Cutting 5-aminopentadienal into fragments: lower bounds in the Hubbard model

The molecule is C₅H₇NO, with the SMILES NC=CC=CC=O. Its seven heavy atoms, numbered in that order, have one π orbital each, and the six bonds are 1–2–…–7. The Hamiltonian is H = −t Σ hᵢⱼ + Σ εᵢnᵢ + U Σ nᵢ↑nᵢ↓, where hᵢⱼ = Σσ (c†ᵢσ cⱼσ + h.c.) hops along a bond. Here t = 1 and U = 2, so energies are in units of t. The site energy εᵢ is −2.5 on nitrogen 1, −1 on oxygen 7, and 0 elsewhere.

We bound E₀, the lowest energy of this finite lattice model with eight π electrons, using interacting pieces of at most four atoms.

Bounds are rounded outwards (lower ones down, upper ones up). Gaps and percentages come from the printed numbers.

From above, the best determinant found gives −8.638 and a Lanczos vector of spin 0 over 1225 determinants gives E₀ ≤ −9.063, with a hopping energy of −7.21. For a lower bound, put xᵢ = nᵢ − 1 and qᵢ = xᵢ²/2. Since Σxᵢ = 1, the on-site terms equal 2Σqᵢ − 2.5x₁ − x₇ − 2.5, and any multiple μ(Σxᵢ − 1) can be subtracted. If H is cut into pieces, E₀ is at least the sum of their lowest eigenvalues, each taken over all electron numbers N and spins S (Anderson's bound).

Start with the bonds. Each term is shared equally among those of the six pieces that contain it. Here μ = 0.6, which leaves a constant of −1.9. Like pieces share a row.

piece | how many | N, S | energy ≥
−h₁₂ + 2q₁ + q₂ − 3.1x₁ − 0.3x₂ | 1 | 3, 1/2 | −2.474
−h₂₃ + q₂ + q₃ − 0.3(x₂ + x₃) | 4 | 2, 0 | −1.562
−h₆₇ + q₆ + 2q₇ − 0.3x₆ − 1.6x₇ | 1 | 2, 0 | −1.581

So E₀ ≥ −1.9 − 2.474 − 4×1.562 − 1.581 = −12.203. The pieces' ground states disagree: ⟨q₂⟩ is 0.061 in {1, 2} but 0.189 in {2, 3} (the trial state has 0.175). Moving a little of a term to the piece where it contributes the higher energy raises the sum.

The next table tunes the shares, then adds a free-electron piece that spans the whole graph (its minimum is −Σ|one-electron levels|), and then lets overlapping pieces trade terms Sᵢ·Sⱼ, xᵢxⱼ and longer hops that cancel in the sum. Each entry has its own tuned μ. A piece that lies inside a larger one is dropped.

pieces | how many | atoms in each | equal | tuned | free piece | trades | gap/hopping energy | seconds
bonds | 6 | 2 | −12.179 | −11.998 | −10.425 | −10.425 | 19% | 1.5
stars (an atom and its neighbours) | 5 | 3 | −9.895 | −9.520 | −9.513 | −9.461 | 5.5% | 1.6
connected sets of four | 4 | 4 | −9.852 | −9.279 | −9.279 | −9.175 | 1.6% | 2.7

For the connected sets of four, the three steps remove 73%, 0% and 13% of the equal shares' gap.

Here is a whole certificate on the connected sets of four, with the shares from the column “trades” rounded. Here μ = 0.11, which leaves a constant of −2.39. A piece's slack is its mean in the trial state less its bound.

piece | copies | N, S | energy ≥ | slack
−0.98h₁₂ − 0.03h₁₃ − 0.02h₁₄ − 0.73h₂₃ + 0.07h₂₄ − 0.35h₃₄ + 2q₁ + 1.99q₂ + 1.35q₃ − 0.05q₄ − 2.52x₁ + 0.02x₂ + 0.08x₃ − 0.02x₄ + 0.06x₂x₃ − 0.07x₂x₄ − 0.1x₃x₄ + 0.02S₂·S₃ + 0.08S₂·S₄ + 0.12S₃·S₄ | 1 | 6, 0 | −2.904 | 0.020
−0.21h₂₃ − 0.1h₂₄ − 0.05h₂₅ − 0.24h₃₄ − 0.03h₃₅ − 0.18h₄₅ + 0.01q₂ + 0.65q₃ + 0.7q₄ − 0.03q₅ − 0.09x₂ − 0.2x₃ − 0.05x₄ + 0.01x₅ − 0.06x₂x₃ + 0.07x₂x₄ + 0.2x₃x₄ + 0.01x₃x₅ − 0.08x₄x₅ − 0.02(S₂·S₃ + S₃·S₅) − 0.08(S₂·S₄ + S₄·S₅) − 0.01S₃·S₄ | 1 | 4, 0 | −0.538 | 0.020
−0.35h₃₄ + 0.01h₃₅ − 0.1(h₃₆ + h₄₆) − 0.5h₄₅ − 0.37h₅₆ + 1.25q₄ + 1.11q₅ + 0.04q₆ + 0.03x₃ − 0.05x₄ − 0.18x₅ − 0.06x₆ − 0.1x₃x₄ − 0.01x₃x₅ + 0.35x₄x₅ − 0.02x₄x₆ − 0.13x₅x₆ − 0.11S₃·S₄ + 0.02S₃·S₅ + 0.35S₄·S₅ + 0.15S₄·S₆ − 0.08S₅·S₆ | 1 | 4, 0 | −1.128 | 0.025
−0.3h₄₅ + 0.1h₄₆ − 0.08h₄₇ − 0.61h₅₆ − 0.04h₅₇ − 0.92h₆₇ + 0.1q₄ + 0.92q₅ + 1.96q₆ + 2q₇ + 0.04x₄ + 0.1x₅ − 0.05x₆ − 1.05x₇ − 0.27x₄x₅ + 0.02x₄x₆ + 0.13x₅x₆ − 0.27S₄·S₅ − 0.15S₄·S₆ + 0.08S₅·S₆ | 1 | 4, 0 | −1.632 | 0.017
−0.02(h₁₂ + h₄₅ + h₅₆) + 0.03(h₁₃ + h₂₄) + 0.02(h₁₄ + h₃₅) − 0.06(h₂₃ + h₃₄) + 0.05h₂₅ + 0.1h₃₆ + 0.08h₄₇ + 0.04h₅₇ − 0.08h₆₇ − 0.09x₁ − 0.04(x₂ + x₅) − 0.02x₃ − 0.03x₄ − 0.06x₇ | 1 | free | −0.603 | 0.048

So E₀ ≥ −2.39 − 2.904 − 0.538 − 1.128 − 1.632 − 0.603 = −9.195. The slacks add up to 0.130, which is this certificate's gap up to rounding, and 37% of that lies in the free piece. The best entry in the table of all the cuts gives −9.175 ≤ E₀ ≤ −9.063.